Exact dimer ground states of a spin-(½, ½, ½, ½, 1) chain with two dimers and a lone spin per cell

Each cell n ∈ ℤ has spins aₙ, bₙ, cₙ, dₙ and fₙ of lengths ½, ½, ½, ½ and 1 (ħ = 1), in that order. With Tₙ = aₙ + bₙ and Uₙ = cₙ + dₙ,

H = D + λV, D = Σₙ [0.5 Tₙ² + Uₙ²], V = Σₙ [dₙ·Tₙ₊₁ + 2 bₙ·Uₙ + fₙ·Uₙ + aₙ₊₁·Uₙ].

Singlets on these dimers have energy 0. Bracket the range −λ₋ ≤ λ ≤ λ₊ in which no state is lower.

Bounds are rounded outwards (lower ones down, upper ones up), but values after ≈ are rounded to the nearest. Percentages come from the printed bounds.

If C is a spin, or a sum of spins, outside a dimer of total spin T, and has length at most ℓ, then −r T²/2 ≤ C·T ≤ ℓ T²/2, with r = 1 for ℓ = ½ and ℓ + 1 otherwise, the triplet being the worst case. H ≥ 0 as long as each dimer's term in D pays for its terms in λV.

For λ > 0, the terms of V, grouped by dimer, obey dₙ₋₁·Tₙ ≥ −Tₙ²/2 and (bₙ + fₙ + aₙ₊₁)·Uₙ + bₙ·Uₙ ≥ −(3 + 1) Uₙ²/2, so λ₊ ≥ 1/2. H is also the sum of the translates of

0.5 T₂² + U₂² + λ[d₁·T₂ + 2 b₂·U₂ + f₂·U₂ + a₃·U₂],

which on d₁…a₃ first turns negative at |λ| = 0.5855 for total spin 0, 0.5855 for 1, 0.5855 for 2 and 0.7863 for 3 (and no sooner for any other), so λ₊ ≥ 0.585.

Any state with ⟨λV⟩ < 0 wins once |λ| > ⟨D⟩/|⟨V⟩|. Trial states that gained little or nothing are left out. As a product state that repeats every two cells, couple b₁ + a₂ (spin 1) with d₁ to total spin ½, pointing down, so that, for example, ⟨b₁·d₁⟩ = −1/2, ⟨bᶻ₁⟩ = −1/3 and ⟨dᶻ₁⟩ = 1/6; likewise b₂ + a₃ with d₂, pointing up; couple f₁ with c₁ to total spin ½, pointing down, so that ⟨c₁·f₁⟩ = −1, ⟨fᶻ₁⟩ = −2/3 and ⟨cᶻ₁⟩ = 1/6; likewise f₂ with c₂, pointing up. Per cell this has ⟨D⟩ = 79/36 and ⟨V⟩ = −29/9, so λ₊ ≤ 79/116 ≈ 0.6810. The best state of a finite run, with singlets and unpolarized lone spins elsewhere, gives λ₊ ≤ 0.6431 on a₁…b₂ (total spin 0) and 0.6364 on c₁…b₃ (1). Matrix-product states of bond dimension χ give λ₊ ≤ 2.4589/4.0496 ≤ 0.6072 (χ = 4), 2.3207/3.8665 ≤ 0.6003 (χ = 8) and 2.3059/3.8535 ≤ 0.5984 (χ = 16). Sharing each term among its copies in a cluster, equally or optimally, gives these lower bounds on λ₊:

best cluster tried of each length | equal shares | optimized | short of 0.5984 by | time
b₁…b₂ | 0.549 | 0.549 | 8.3% | 0.04 s
a₁…b₂ | 0.572 | 0.574 | 4.1% | 0.04 s
d₁…a₃ | 0.585 | 0.585 | 2.2% | 0.05 s
d₁…b₃ | 0.577 | 0.587 | 1.9% | 0.1 s
c₁…b₃ | 0.446 | 0.5889 | 1.6% | 0.5 s
d₁…d₃ | 0.394 | 0.5915 | 1.2% | 2 s

So 0.5915 ≤ λ₊ ≤ 0.5984. The lower bound comes from the row d₁…d₃, and the upper from the state with χ = 16, by separate certificates that are not printed.

For λ < 0, the terms of −V, grouped by dimer, obey −dₙ₋₁·Tₙ ≥ −(1/2) Tₙ²/2 and −(bₙ + fₙ + aₙ₊₁)·Uₙ − bₙ·Uₙ ≥ −(2 + 1/2) Uₙ²/2, so λ₋ ≥ 4/5. H is also the sum of the translates of

0.5 T₂² + (7/12) U₁² + (5/12) U₂² + λ[d₁·T₂ + 2 b₂·U₂ + f₁·U₁ + a₂·U₁],

which on c₁…d₂ first turns negative at |λ| = 0.9300 for total spin 1, 0.9228 for 2, 0.9496 for 3 and 1.0000 for 4 (and no sooner for any other), so λ₋ ≥ 0.922.

As a product state that repeats every cell, point a₁, b₁, c₁, d₁, f₁ up. Per cell this has ⟨D⟩ = 3 and ⟨V⟩ = 3, so λ₋ ≤ 1. Matrix-product states give λ₋ ≤ 2.8014/2.8483 ≤ 0.9836 (χ = 1), 2.5206/2.6372 ≤ 0.9558 (χ = 4), 2.2080/2.3468 ≤ 0.9409 (χ = 8) and 2.1299/2.2675 ≤ 0.9394 (χ = 16). The shares printed above for c₁…d₂ are rounded, so its optimized bound below is higher. Clusters give these lower bounds on λ₋:

best cluster tried of each length | equal shares | optimized | short of 0.9394 by | time
b₁…b₂ | 0.891 | 0.891 | 5.2% | 0.03 s
c₁…d₂ | 0.812 | 0.923 | 1.7% | 0.04 s
c₁…f₂ | 0.829 | 0.9316 | 0.83% | 0.08 s
b₁…f₂ | 0.8139 | 0.9321 | 0.78% | 0.2 s
b₁…a₃ | 0.910 | 0.9325 | 0.73% | 0.7 s
b₁…b₃ | 0.891 | 0.9327 | 0.71% | 4 s

So 0.9327 ≤ λ₋ ≤ 0.9394. The lower bound comes from the row b₁…b₃, and the upper from the state with χ = 16, by separate certificates that are not printed.